The one-dimensional exponential model of [Li–He]²⁺

Three electrons on a continuous line repel by w(r) = exp(−r/3), in atomic units. Fixed nuclei of charges 3 and 2 at x = −1 and 1 attract each with v(x) = −3 exp(−|x + 1|/3) − 2 exp(−|x − 1|/3). E is the lowest doublet, and E′ the lowest quartet. Nuclear repulsion is not included.

Bounds, including those on v, orbital energies and Onsager's cost, are rounded outwards (lower ones down, upper ones up). Gaps and the percentage recovered come from the printed numbers.

Cutting the line at ±10 with Neumann conditions can only lower E, and v ≥ −0.201 outside. With one, two or three electrons out there, their repulsion dropped and the rest bounded as below, the energy is at least −6.127 − 0.201 = −6.328, −3.428 − 2 × 0.201 = −3.830 or −3 × 0.201 = −0.603. So a lower bound for |x| < 10 holds on the whole line, up to −6.328.

At the nuclei, v(−1) = −3 − 2 exp(−2/3) = −4.027 and v(1) = −3 exp(−2/3) − 2 = −3.540. Inside the cuts, orbitals 1 to 6 have energies of at least −3.428, −2.749, −2.042, −1.550, −1.141, −0.821. Dropping w gives E ≥ −2 × 3.428 − 2.749 = −9.605.

Onsager: w is positive definite, so the three electrons with countercharges 1.5 and 1.1 at −1 and 1 have energy ≥ 0, self-terms included. In place of their repulsion, v becomes −1.5 exp(−|x + 1|/3) − 0.9 exp(−|x − 1|/3), at a cost of ½(3 + 1.5² + 1.1²)w(0) + 1.65w(2) ≤ 4.078. The new levels inside the cuts give E ≥ −2 × 1.577 − 1.107 − 4.078 = −8.339, recovering 68% of w's effect (about 1.87).

A preliminary trial state gives E ≤ −7.73. Bazley's inequality w ≥ P[P(w + c)⁻¹P]⁻¹P − c holds for any projection P and shift c > 0. If P keeps the orbital products with energy under the cutoff −7.73 + 3c, all others stay at or above −7.73, and a finite matrix gives the bound. Projected singly, the pairs in the orbitals (1,1,2), even or odd under exchange, would trade means for harmonic means:
pair | number | ⟨w⟩ | 1/⟨1/(w + 0.2)⟩ − 0.2
(1,1) even | 1 | 0.747 | 0.715
(1,2) odd | 1.5 | 0.642 − 0.099 ≈ 0.543 | 0.516
(1,2) even | 0.5 | 0.642 + 0.099 ≈ 0.741 | 0.706
First order is about −9.605 + 0.747 + 1.5 × 0.543 + 0.5 × 0.741 ≈ −7.673. The cutoff −7.13 keeps 16 doublets and gives −7.746. The best trial state's main configurations in the first eight orbitals have these uncertified weights.
orbitals | energy | in that matrix's lowest state | in the best trial state
(1,1,2) | −2 × 3.428 − 2.749 = −9.605 | 0.9441 | 0.9415
(1,2,3) | −3.428 − 2.749 − 2.042 = −8.219 | 0.0276 | 0.0291
(1,1,4) | −2 × 3.428 − 1.550 = −8.406 | 0.0229 | 0.0233
(1,1,3) | −2 × 3.428 − 2.042 = −8.898 | 0.0046 | 0.0046
(1,2,2) | −3.428 − 2 × 2.749 = −8.926 | 0.0004 | 0.0003
(1,1,6) | −2 × 3.428 − 0.821 = −7.677 | 0.0002 | 0.0002
all others | – | 0.0002 | 0.0010

Rayleigh–Ritz with walls at ±10 gives upper bounds, and gaps are relative to w's effect, 1.87.
c | cutoff | Neumann states | lower | upper | gap | time
0.2 | −7.13 | 16 | −7.7454 | −7.7358 | 0.51% | 30 ms
0.5 | −6.23 | 44 | −7.7402 | −7.7367 | 0.19% | 30 ms
1 | −4.73 | 133 | −7.7385 | −7.7372 | 0.070% | 50 ms
2 | −1.73 | 715 | −7.73781 | −7.73745 | 0.019% | 0.23 s
With fewer states, Neumann cuts at ±3 give −7.836 inside but only −8.216 outside, and walls there give −7.632. Neumann cuts at ±5 give −7.739 inside and −7.189 outside, and walls there give −7.736. Altogether −7.73781 ≤ E ≤ −7.73745.

The same method encloses the other state.
state | bound without w (inside the cuts) | main orbitals and weight | lower | upper | minus E
lowest quartet | −8.219 | (1,2,3), 93% | −6.765227 | −6.765188 | [0.972223, 0.972622]

Moving the two nuclei gives:
distance | nuclear repulsion | that plus E | E′ − E
1 | 6w(1) = 4.2992 | [−4.03820, −4.03775] | [1.24777, 1.24837]
1.5 | 6w(1.5) = 3.6392 | [−4.41525, −4.41485] | [1.11404, 1.11458]
2 | 6w(2) = 3.080503 | [−4.65731, −4.65694] | [0.972223, 0.972622]
2.5 | 6w(2.5) = 2.6076 | [−4.80955, −4.80901] | [0.84113, 0.84177]
3.5 | 6w(3.5) = 1.8684 | [−4.97110, −4.97062] | [0.65565, 0.65629]
The total falls at each step outwards.